Weighted Anderson clusters for a spin-½ Heisenberg strip with four sites, one triangle, one square and one pendant spin per cell

Each cell n ∈ ℤ has spins aₙ, bₙ, cₙ and dₙ of length ½ (ħ = 1), and

H = Σₙ [aₙ·bₙ + aₙ·cₙ + bₙ·cₙ + aₙ·aₙ₊₁ + bₙ·bₙ₊₁ + cₙ·dₙ].

Bound the ground-state energy per cell, e, by sharing each coupling among its copies in a finite cluster, equally and then optimally.

Gaps come from the printed, rounded bounds.

If the translates of K add up to H, then e is at least K's lowest level. All bounds are verified and rounded outwards. On the consecutive sites a₁, b₁, c₁, d₁, a₂, b₂ (written a₁…b₂), equal shares give

K = (1/2) (a₁·b₁ + a₂·b₂) + a₁·c₁ + b₁·c₁ + a₁·a₂ + b₁·b₂ + c₁·d₁.

The sectors of K begin at −2.5 for total spin 0 (5 multiplets), −1.769 for 1 (9), −0.651 for 2 (5) and 1.5 for 3 (1). So e ≥ −2.5.

On b₁…b₃, equal shares give

K = (1/2) (a₂·b₂ + a₃·b₃ + b₁·c₁ + b₂·c₂ + b₁·b₂ + b₂·b₃ + c₁·d₁ + c₂·d₂) + a₂·c₂ + a₂·a₃.

The sectors of K begin at −2.3672 for total spin ½ (42 multiplets), −1.942 for 3/2 (48), −1.288 for 5/2 (27), −0.329 for 7/2 (8) and 1.5 for 9/2 (1). So e ≥ −2.368.

The lowest multiplet has ⟨a₂·b₂⟩ = −0.20 and ⟨a₃·b₃⟩ = −0.31; ⟨b₁·c₁⟩ = −0.38 and ⟨b₂·c₂⟩ = 0.01; ⟨b₁·b₂⟩ = −0.39 and ⟨b₂·b₃⟩ = −0.50; ⟨c₁·d₁⟩ = −0.588 and ⟨c₂·d₂⟩ = −0.635. To first order, moving part of a positive coupling to a copy with a higher mean raises the level, though the joint optimum need not follow this for every copy. Optimizing and rounding gives

K = 0.75 a₂·b₂ + 0.25 a₃·b₃ + a₂·c₂ + b₂·c₂ + a₂·a₃ + 0.5 b₁·b₂ + 0.5 b₂·b₃ + c₂·d₂.

The sectors of K begin at −2.275 for total spin ½, −2.275 for 3/2, −1.694 for 5/2, −0.642 for 7/2 and 1.5 for 9/2. So e ≥ −2.275. These shares leave c₁ and d₁ out altogether.

Matrix-product states of bond dimension χ give e ≤ −1.660 (χ = 2), −1.812 (χ = 4), −1.953 (χ = 8), −1.962 (χ = 16) and −1.966 (χ = 32 to 48). For 12 of the 27 clusters tried, picked by their results, the table has the lower bound with equal shares, that level's total spin, and the bound with optimized shares. A gap is the distance to −1.966 as a fraction of |e| ≈ 1.966.

cluster | spins | states | equal shares | total spin | gap | optimized | gap | time
a₁…b₂ | 6 | 64 | −2.5 | 0 | 27% | −2.5 | 27% | 0.02 s
a₁…c₂ | 7 | 128 | −2.459 | ½ | 25% | −2.451 | 25% | 0.03 s
a₁…d₂ | 8 | 256 | −2.451 | 0 | 25% | −2.451 | 25% | 0.02 s
a₁…a₃ | 9 | 512 | −2.247 | ½ | 14% | −2.241 | 14% | 0.08 s
a₁…b₃ | 10 | 1024 | −2.166 | 0 | 10% | −2.076 | 5.6% | 0.2 s
b₁…c₃ | 10 | 1024 | −2.322 | 0 | 18% | −2.248 | 14% | 0.2 s
c₁…d₃ | 10 | 1024 | −2.464 | 0 | 25% | −2.451 | 25% | 0.1 s
d₁…a₄ | 10 | 1024 | −2.247 | degenerate | 14% | −2.241 | 14% | 0.1 s
a₁…c₃ | 11 | 2048 | −2.139 | ½ | 8.8% | −2.068 | 5.2% | 0.2 s
a₁…d₃ | 12 | 4096 | −2.135 | 0 | 8.6% | −2.065 | 5.0% | 0.4 s
a₁…a₄ | 13 | 8192 | −2.087 | ½ | 6.2% | −2.046 | 4.1% | 0.9 s
a₁…b₄ | 14 | 16384 | −2.121 | 0 | 7.9% | −2.039 | 3.7% | 4 s

So −2.039 ≤ e ≤ −1.966. The lower bound comes from the row a₁…b₄, by a separate certificate that is not printed. Optimized, a₁…b₃ already beats the −2.087 of 13 spins with equal shares. The cluster c₁…d₃, which cuts a₁·c₁, b₁·c₁, a₁·a₂, b₁·b₂ on the left and a₃·a₄, b₃·b₄ on the right, leaves an optimized gap of 0.485, which is 4.4 times the 0.110 of a₁…b₃, which cuts a₀·a₁, b₀·b₁ on the left and a₃·c₃, b₃·c₃, a₃·a₄, b₃·b₄ on the right.

On a₁…b₄, the rounded shares below, listed from left to right, prove e ≥ −2.040. This cluster's −2.039 in the table above uses the shares before rounding. At the optimum, some state of the lowest level gives all copies of a term one mean. The means are uncertified.

term | copies' means at equal shares | new shares | common mean at the optimum | trial state
aₙ·bₙ | −0.28, −0.21, −0.28, −0.37 | 0.14, 0.54, 0.38, −0.06 | −0.284 | −0.365
aₙ·cₙ | −0.12, −0.12, −0.10 | 0.22, 0.4, 0.38 | −0.104 | −0.076
bₙ·cₙ | −0.12, −0.12, −0.10 | 0.22, 0.4, 0.38 | −0.104 | −0.076
aₙ·aₙ₊₁ | −0.55, −0.28, −0.54 | 0.35, 0.51, 0.14 | −0.421 | −0.364
bₙ·bₙ₊₁ | −0.55, −0.28, −0.54 | 0.35, 0.51, 0.14 | −0.421 | −0.364
cₙ·dₙ | −0.69, −0.70, −0.71 | 0.32, 0.25, 0.43 | −0.704 | −0.722

Periodic rings have the uncertified energies per cell −1.7935 for 3 cells (above [−2.039, −1.966]) and −2.0270 for 4 (inside).

With coupling J on cₙ·dₙ, the cluster b₁…b₃ has these rounded best shares. The upper bounds use χ ≤ 16.

J | equal-share bound | shares of aₙ·bₙ | bₙ·cₙ | bₙ·bₙ₊₁ | cₙ·dₙ | e ≥ | e ≤
0.25 | −1.986 | 0.75, 0.25 | 0, 1 | 0.5, 0.5 | 0, 0.25 | −1.814 | −1.444
0.5 | −2.092 | 0.75, 0.25 | 0, 1 | 0.5, 0.5 | 0, 0.5 | −1.955 | −1.605
1.5 | −2.690 | 0.75, 0.25 | 0, 1 | 0.5, 0.5 | 0, 1.5 | −2.619 | −2.327
2 | −3.034 | 0.75, 0.25 | 0, 1 | 0.5, 0.5 | 0, 2 | −2.974 | −2.695